Four charged spinless bosons on a sphere around a monopole

Four charged spinless bosons move on a continuous sphere of radius R = 1 bohr, pierced evenly by three flux quanta (all Landau levels, no Zeeman term). In units of R and ħ²/mR², and with kinetic momenta π, H = Σ½πᵢ² + ΣV over six pairs, with V = 1/r along the chord r. E is the lowest level with L = 6.

Bounds are rounded outwards (lower ones down, upper ones up). Gaps come from the printed numbers.

Shells l = 3/2, 5/2, 7/2, 9/2, … have energies 0.75, 3.25, 6.75, 11.25, … This symmetry first occurs in the configuration (3/2)⁴, and has 1, 1, 3, 2, 3, 6, 2, … multiplets at kinetic energies 3, 5.5, 8, 9, 10.5, 11.5, 13, … So r ≤ 2 gives E ≥ 3 + 6 × 0.5 = 6.

In Legendre polynomials 1/r = ΣPₖ and r = 4/3 − (4/5)P₁ − (4/21)P₂ − (4/45)P₃ − … By exchange symmetry and angular momentum J, that state and the first of some other symmetries have these numbers of pairs.
pair | J | ⟨1/r⟩ = ⟨P₀⟩ + ⟨P₁⟩ + … | ⟨r⟩ | L = 6 | L = 4 | L = 3 | L = 2
(3/2)², symmetric | 1 | 1 − 11/25 + 1/25 + 3/175 = 108/175 | 176/105 | 0 | 11/5 | 3 | 18/5
(3/2)², symmetric | 3 | 1 + 9/25 + 1/25 + 1/1225 = 1716/1225 | 2288/2205 | 6 | 19/5 | 3 | 12/5
For L = 6, first order is 3 + 1 × (8.4049), so E ≤ 11.405. Bazley's V ≥ Π(ΠV⁻¹Π)⁻¹Π, with Π projecting on this configuration, puts 1/⟨r⟩ for ⟨1/r⟩, giving 3 + 1 × (5.7823) ≈ 8.782, but the untouched levels start at 5.5, so only that much is proved.

Projecting V + c on all products under a kinetic cut leaves the others above cut − 6c. For example 1/(V + 3.8) ≈ 0.214 − 0.0326P₁ − 0.0238P₂ − 0.0184P₃ − … Against Rayleigh–Ritz there, relative to the Coulomb shift 6.85:
cut | multiplets | c | lower | upper | gap | time
8 | 2 | 0 | 8.000 | 10.172 | 32% | 8 ms
10.5 | 7 | 0.1 | 9.310 | 10.029 | 10% | 20 ms
13.5 | 18 | 0.6 | 9.471 | 9.941 | 6.9% | 50 ms
16.5 | 42 | 1.1 | 9.558 | 9.897 | 4.9% | 0.096 s
21 | 88 | 1.8 | 9.613 | 9.876 | 3.8% | 0.21 s
26.5 | 197 | 2.7 | 9.653 | 9.861 | 3.0% | 0.55 s
33 | 416 | 3.8 | 9.684 | 9.851 | 2.4% | 2.2 s
At the last cut c = 0 would give 9.601. Altogether 9.684 ≤ E ≤ 9.851. In the trial state's main configurations, the projected (and trial) state has weight 0.730 (0.694) in (3/2)⁴, 0.244 (0.269) in (3/2)³(5/2), 0.009 (0.012) in (3/2)²(5/2)², 0.007 (0.009) in (3/2)³(7/2) and 0.004 (0.005) in (3/2)²(5/2)(7/2), and its pairs average P₁ ≈ 0.098 (0.083), P₂ ≈ −0.063 (−0.069) and P₃ ≈ −0.017 (−0.021).

The same method encloses those other symmetries' lowest levels.
symmetry | first in | first order | lowest level | against E
L = 4 | (3/2)⁴ | 3 + 1 × (1.3577 + 5.3231) ≈ 9.681 | [8.74, 8.92] | 0.764 to 1.111 below
L = 3 | (3/2)⁴ | 3 + 1 × (1.8514 + 4.2024) ≈ 9.054 | [8.27, 8.41] | 1.274 to 1.581 below
L = 2 | (3/2)⁴ | 3 + 1 × (2.2217 + 3.3620) ≈ 8.584 | [8.09, 8.25] | 1.434 to 1.761 below